A moment hierarchy for spins 5/2 on a polyhedron of 20 triangles and 2 quadrilaterals

All 14 sites have spin s = 5/2. H = Σ J Sᵢ·Sⱼ over 34 bonds:
J = 1 on the path 1–2–…–14, 1–4, 1–5, 2–5, 2–6, 2–7, 3–7, 4–7, 4–8, 5–8, 5–14, 6–9, 6–13, 6–14, 7–9, 8–11, 8–14, 9–11, 9–13, 10–13, 11–14, 12–14
It has 7.8×10¹⁰ states and 8 site symmetries. Enclose its ground-state energy E₀.

Bounds, including those in the coupled state's steps, are rounded outwards (lower ones down, upper ones up). Gaps and percentages come from the printed bounds.

Luttinger–Tisza. As a matrix, J + diag(μ) ⪰ 0 for μ = 1.83 on {1,3,10,12}, 3.13 on {2,4,11,13}, 2.42 on {5,7,9,14} and 3.2 on {6,8}. Then H + ½Σ μSᵢ² is a sum of squares, and E₀ ≥ −½Σ μ s(s+1) = −½(4×1.83×8.75 + 4×3.13×8.75 + 4×2.42×8.75 + 2×3.2×8.75) ≥ −157.15. With s² instead, unentangled states have ⟨H⟩ ≥ −112.25.

Or split H into solvable pieces and their symmetry images, and add up the minima. S(A) sums the spins on the sites A:
  0.5 S(1,3)·S(2,4) ≥ −0.5×5×(5 + 1) = −15; likewise S(10,12)·S(11,13)
  0.25 S(1,2,5)² ≥ 0.25×(1/2)×(3/2) = 0.1875 [8 images]
  0.25 S(2,5,6)² ≥ 0.25×(1/2)×(3/2) = 0.1875 [8 images]
  0.25 S(5,6,14)² ≥ 0.25×(1/2)×(3/2) = 0.1875; likewise S(5,8,14)², S(6,7,9)² and S(7,8,9)²
Pairs in several pieces get their full J: 2×0.5 = 1 on 1–2, 1–5, 2–5, 2–6, 5–6, 5–14 (and pairs equivalent by symmetry). Subtract the squares' s(s+1) terms, 15×8.75 = 131.25. So E₀ ≥ −2×15 + 8×0.1875 + 8×0.1875 + 4×0.1875 − 131.25 = −157.5. Luttinger–Tisza's optimum would make 0.25 S(5,6,14)² ≈ 0.00, below its minimum.

From above, couple spins of sizes a and b to c (a ⊗ b → c), step by step. In a coupled state Sᵢ acts as gᵢS(A) (projection theorem), with g = 1 at first. Joining A to B adds the energy K times the product S(A)·S(B), where K = Σ J gᵢgⱼ over the bonds between them:
  Align S(1,3) to 5: g = 1/2.
  Align S(2,4) to 5: g = 1/2.
  Align S(5,7,11,13) to 10: g = 1/4.
  Align S(6,8,10,12) to 10: g = 1/4.
  Align S(9,14) to 5: g = 1/2.
  S(5,7,11,13) with S(6,8,10,12), 10 ⊗ 10 → 8: product (72 − 110 − 110)/2 = −74, K = 10×1×(1/4)×(1/4) = 0.625, energy −46.25; g scales by 1/2 and 1/2.
  S(5,6,7,8,10,11,12,13) with S(9,14), 8 ⊗ 5 → 3: product (12 − 72 − 30)/2 = −45, K = 12×1×(1/8)×(1/2) = 0.75, energy −33.75; g scales by (72 − 45)/12 = 9/4 and −5/4.
  S(1,3) with S(5…14), 5 ⊗ 3 → 8: product (72 − 30 − 12)/2 = 15, K = 2×1×(9/32)×(1/2) = 9/32, energy 135/32; g scales by (30 + 15)/72 = 5/8 and 3/8.
  S(1,3,5…14) with S(2,4), 8 ⊗ 5 → 3: product (12 − 72 − 30)/2 = −45, K = 4×1×(5/16)×(1/2) + 6×1×(27/256)×(1/2) = 241/256, energy < −42.36.
So E₀ ≤ −46.25 − 33.75 + 135/32 − 42.36 < −118.14, with S = 3.

Matrix-product states of spin 3 keeping 10, 30, 100 and 300 multiplets (25 s) certify E₀ ≤ −122.98, −125.34, −125.90 and −125.94. From below, minimize ⟨H⟩ over moments that obey ⟨O†O⟩ ≥ 0 for O in a growing span of operators, and two commutator conditions that any ground state meets. Quadratics are Sᵢ·Sⱼ, Sᵢ×Sⱼ and the symmetric traceless tensors SᵢᵃSⱼᵇ (also with i = j). Gaps are relative to the best trial energy, −125.94:
  the identity and the 14 spins, which is Luttinger–Tisza with the best μ (22 moments, <0.1 s): E₀ ≥ −157.10, gap 25%
  + quadratics on the 34 bonds (294 moments, 0.1 s): E₀ ≥ −129.81, gap 3.1%
  + quadratics on 73 pairs within distance 2 (647 moments, 0.6 s): E₀ ≥ −127.68, gap 1.4%
  + quadratics on all 91 pairs (683 moments, 1 s): E₀ ≥ −127.48, gap 1.2%
  + ⟨[H, Sᵢ·Sⱼ×Sₖ]⟩ = 0 (683 moments, 1 s): E₀ ≥ −127.39, gap 1.2%
  + ⟨[O†, [H, O]]⟩ ≥ 0 (683 moments, 5 s): E₀ ≥ −127.17, gap 0.98%
So −9.084 ≤ E₀/14 ≤ −8.995. Entanglement gains at least −112.25 + 125.94 = 13.69, and the enclosure's width, 1.23, is 9.0% of that.

The quadratics gain 29.62 in reaching −127.48. That bound falls to −130.76 (11% of the gain lost) without Sᵢ·Sⱼ, falls to −150.31 (77% of the gain lost) without Sᵢ×Sⱼ and barely changes without the tensors.

Uncertified mean ⟨Sᵢ·Sⱼ⟩ in the last relaxation (trial state in brackets), for 42 of the 91 pairs:
  distance 1: −6.20 (−6.16) on 8 pairs like 1–2, −1.14 (−0.89) on 4 pairs like 1–5, −2.70 (−2.84) on 8 pairs like 2–5, −3.73 (−3.66) on 4 pairs like 2–6, −3.80 (−3.68) on 8 pairs like 5–6, −3.03 (−3.18) on 2 pairs like 5–14
  distance 2: 6.07 (6.13) on 2 pairs like 1–3
  distance 3: −5.04 (−4.94) on 4 pairs like 1–9
  distance 4: 3.49 (3.46) on 2 pairs like 1–10
The pieces' gap of 25% arises as the trial state's unrounded correlations give 0.5 S(1,3)·S(2,4) ≈ −12.3 against −15, 0.25 S(1,2,5)² ≈ 1.6 against 0.1875, 0.25 S(2,5,6)² ≈ 1.5 against 0.1875 and 0.25 S(5,6,14)² ≈ 1.3 against 0.1875.

With ⟨H⟩ at most the trial energy, quadratics and commutators certify that in any ground state ⟨Sᵢ·Sⱼ⟩, averaged over the 4 pairs like 1–5, is in [−2.83, 0.62], which leaves its sign open. Likewise 1.9 ≤ S(S+1) ≤ 26.4, so the total spin is between 1 and 4.